Sums of squares for a spin-½ chain with XYY, YYX, XZ, ZX and Z terms

Each site n ∈ ℤ has a spin ½, with Pauli matrices Xₙ, Yₙ, Zₙ, and

H = Σₙ [XₙYₙ₊₁Yₙ₊₂ + YₙYₙ₊₁Xₙ₊₂ + 0.5 (XₙZₙ₊₁ + ZₙXₙ₊₁) − 2 Zₙ].

Bound the ground-state energy per site, e, by writing H as a constant plus squares.

Bounds are rounded outwards (lower ones down, upper ones up), but values after ≈ are rounded to the nearest. Gaps come from the printed numbers.

Term by term, e ≥ −5. Anticommuting terms do better, with a term shared among its translates where that helps: (0.5X₁Y₂Y₃ + 0.5X₃Y₄Y₅ + 0.5X₃Z₄ − 2Z₃)² = 4.75 and (0.5Y₁Y₂X₃ + 0.5Y₂Y₃X₄ + 0.5Z₃X₄)² = 0.75, so e ≥ −√4.75 − √0.75 ≥ −3.046.

A square A†A has a nonnegative mean, and a Pauli string's lies in [−1, 1]. Write ≃ for equality once summed over translates.
A = 8 − 6Z₃ + 3Z₂X₃ + 3Y₁Y₂X₃ + 3Y₃Y₄X₅ has A†A = 127 − 96Z₃ + 48Z₂X₃ + 48Y₁Y₂X₃ + 48Y₃Y₄X₅ ≃ 127 − 96Z₁ + 48Z₁X₂ + 96Y₁Y₂X₃.
B = 8 − 6Z₃ + 3X₃Z₄ + 3X₁Y₂Y₃ + 3X₃Y₄Y₅ has B†B = 127 − 96Z₃ + 48X₃Z₄ + 48X₁Y₂Y₃ + 48X₃Y₄Y₅ ≃ 127 − 96Z₁ + 48X₁Z₂ + 96X₁Y₂Y₃.
The summand of H is then ≃ (1/96) A†A + (1/96) B†B − 127/48, so e ≥ −127/48 ≈ −2.6458.

Matrix-product states of bond dimension χ give e ≤ −2.496 (χ = 2), −2.5414 (χ = 4) and −2.5415 (χ = 8 to 32). From its unrounded means, the best has ⟨A†A⟩ = 5.0 and ⟨B†B⟩ = 5.0. With their weights these contribute 0.052 + 0.052 = 0.104, which up to rounding is its excess over −127/48. The best product state found has −2.2018, which puts the correlation energy at about 0.3397. Gaps to −2.5415 below are fractions of that.

A semidefinite program finds the best squares built from all strings, of limited length, in a window of sites, with leftover terms of H bounded by their size:

most factors | most sites spanned | window | strings | e ≥ | gap | time
1 | 1 | 4 | 13 | −4.219 | 494% | 0.01 s
1 | 1 | 12 | 37 | −4.219 | 494% | 0.03 s
2 | 2 | 4 | 40 | −2.609 | 20% | 0.03 s
2 | 2 | 10 | 112 | −2.569 | 8.1% | 0.3 s
2 | 3 | 6 | 100 | −2.5502 | 2.6% | 0.2 s
3 | 3 | 4 | 112 | −2.570 | 8.4% | 0.3 s
3 | 3 | 6 | 208 | −2.5465 | 1.5% | 3 s
2 | 3 | 10 | 184 | −2.5461 | 1.4% | 3 s

So −2.5461 ≤ e ≤ −2.5415. The lower bound comes from the row (2, 3, 10), by a separate certificate that is not printed. The row (2, 3, 6) falls from −2.5502 to −2.557 when the squares may not use Yₙ anywhere, −2.556 without Xₙ, −2.553 without YₙYₙ₊₁, −2.553 without XₙYₙ₊₁, −2.553 without YₙXₙ₊₁, −2.553 without XₙXₙ₊₁, −2.5512 without YₙZₙ₊₁ and −2.5512 without ZₙYₙ₊₁. Other strings, which it uses no more than these, were not tested.

uncertified mean | best row's optimum | trial state
XₙYₙ₊₁Yₙ₊₂ | −0.284 | −0.275
YₙYₙ₊₁Xₙ₊₂ | −0.284 | −0.275
XₙZₙ₊₁ | −0.436 | −0.441
ZₙXₙ₊₁ | −0.436 | −0.441
Zₙ | 0.771 | 0.775